The one-dimensional soft-Coulomb model of [Li–He–H]²⁺

Four electrons on a continuous line repel by w(r) = 1/√(r² + 0.5625), in atomic units. Fixed nuclei of charges 3, 2 and 1 at x = −2.5, 0 and 2.5 attract each with v(x) = −3/√((x + 2.5)² + 0.5625) − 2/√(x² + 0.5625) − 1/√((x − 2.5)² + 0.5625). E is the lowest singlet, and E′ the lowest triplet. Nuclear repulsion is not included.

Bounds, including those on v, orbital energies and Onsager's cost, are rounded outwards (lower ones down, upper ones up). Gaps and the percentage recovered come from the printed numbers.

Cutting the line at ±10 with Neumann conditions can only lower E, and v ≥ −0.678 outside. With one, two, three or four electrons out there, their repulsion dropped and the rest bounded as below, the energy is at least −9.741 − 0.678 = −10.419, −7.318 − 2 × 0.678 = −8.674, −4.080 − 3 × 0.678 = −6.114 or −4 × 0.678 = −2.712. So a lower bound for |x| < 10 holds on the whole line, up to −10.419.

At the nuclei, v(−2.5) = −4 − 2/√6.8125 − 1/√25.5625 = −4.964, v(0) = −3/√6.8125 − 8/3 − 1/√6.8125 = −4.199 and v(2.5) = −3/√25.5625 − 2/√6.8125 − 4/3 = −2.693. Inside the cuts, orbitals 1 to 5 have energies of at least −4.080, −3.478, −2.654, −2.225, −1.756. Dropping w gives E ≥ −2 × 4.080 − 2 × 3.478 = −15.116.

Onsager: w is positive definite, so the four electrons with countercharges 1.7, 1.4 and 0.5 at −2.5, 0 and 2.5 have energy ≥ 0, self-terms included. In place of their repulsion, v becomes −1.3/√((x + 2.5)² + 0.5625) − 0.6/√(x² + 0.5625) − 0.5/√((x − 2.5)² + 0.5625), at a cost of ½(4 + 1.7² + 1.4² + 0.5²)w(0) + 3.08w(2.5) + 0.85w(5) ≤ 7.415. The new levels inside the cuts give E ≥ −2 × 1.539 − 2 × 1.115 − 7.415 = −12.723, recovering 65% of w's effect (about 3.66).

A preliminary trial state gives E ≤ −11.45. Bazley's inequality w ≥ P[P(w + c)⁻¹P]⁻¹P − c holds for any projection P and shift c > 0. If P keeps the orbital products with energy under the cutoff −11.45 + 6c, all others stay at or above −11.45, and a finite matrix gives the bound. Projected singly, the pairs in the orbitals (1,1,2,2), even or odd under exchange, would trade means for harmonic means:
pair | number | ⟨w⟩ | 1/⟨1/(w + 0.1)⟩ − 0.1
(1,1) even | 1 | 0.945 | 0.837
(1,2) odd | 3 | 0.589 − 0.112 ≈ 0.477 | 0.431
(1,2) even | 1 | 0.589 + 0.112 ≈ 0.701 | 0.562
(2,2) even | 1 | 0.831 | 0.660
First order is about −15.116 + 0.945 + 3 × 0.477 + 0.701 + 0.831 ≈ −11.208. The cutoff −10.85 keeps 74 singlets and gives −11.490. The best trial state's main configurations in the first eight orbitals have these uncertified weights.
orbitals | energy | in that matrix's lowest state | in the best trial state
(1,1,2,2) | −2 × 4.080 − 2 × 3.478 = −15.116 | 0.7504 | 0.7418
(1,1,2,3) | −2 × 4.080 − 3.478 − 2.654 = −14.292 | 0.1048 | 0.1066
(1,1,2,4) | −2 × 4.080 − 3.478 − 2.225 = −13.863 | 0.1009 | 0.1051
(1,2,2,3) | −4.080 − 2 × 3.478 − 2.654 = −13.690 | 0.0333 | 0.0324
(1,2,2,5) | −4.080 − 2 × 3.478 − 1.756 = −12.792 | 0.0021 | 0.0025
(1,2,2,4) | −4.080 − 2 × 3.478 − 2.225 = −13.261 | 0.0017 | 0.0019
(1,2,3,3) | −4.080 − 3.478 − 2 × 2.654 = −12.866 | 0.0012 | 0.0014
all others | – | 0.0056 | 0.0083

Rayleigh–Ritz with walls at ±10 gives upper bounds, and gaps are relative to w's effect, 3.66.
c | cutoff | Neumann states | lower | upper | gap | time
0.1 | −10.85 | 74 | −11.490 | −11.454 | 0.98% | 60 ms
0.3 | −9.65 | 196 | −11.474 | −11.457 | 0.46% | 0.11 s
0.7 | −7.25 | 910 | −11.4640 | −11.4596 | 0.12% | 0.62 s
So −11.4640 ≤ E ≤ −11.4596. The trial state has ⟨Σw⟩ ≈ 3.35 and largest natural occupations 1.993, 1.967, 0.030, 0.008, with 2.01, 1.65 and 0.34 electrons nearest to x = −2.5, 0 and 2.5.

The same method encloses the other state.
state | bound without w (inside the cuts) | main orbitals and weight | lower | upper | minus E
lowest triplet | −14.292 | (1,1,2,4), 44% | −11.1161 | −11.1121 | [0.3435, 0.3519]

Moving the three nuclei gives:
spacings | nuclear repulsion | that plus E | E′ − E
1.5, 1.5 | 8w(1.5) + 3w(3) = 5.7404 | [−7.4796, −7.4742] | [0.5335, 0.5488]
2, 2 | 8w(2) + 3w(4) = 4.4825 | [−7.7410, −7.7327] | [0.4210, 0.4375]
2.5, 2.5 | 8w(2.5) + 3w(5) = 3.65841 | [−7.8056, −7.8011] | [0.3435, 0.3519]
3, 3 | 8w(3) + 3w(6) = 3.0832 | [−7.8210, −7.8131] | [0.2803, 0.3032]
4, 4 | 8w(4) + 3w(8) = 2.3391 | [−7.826, −7.808] | [0.223, 0.257]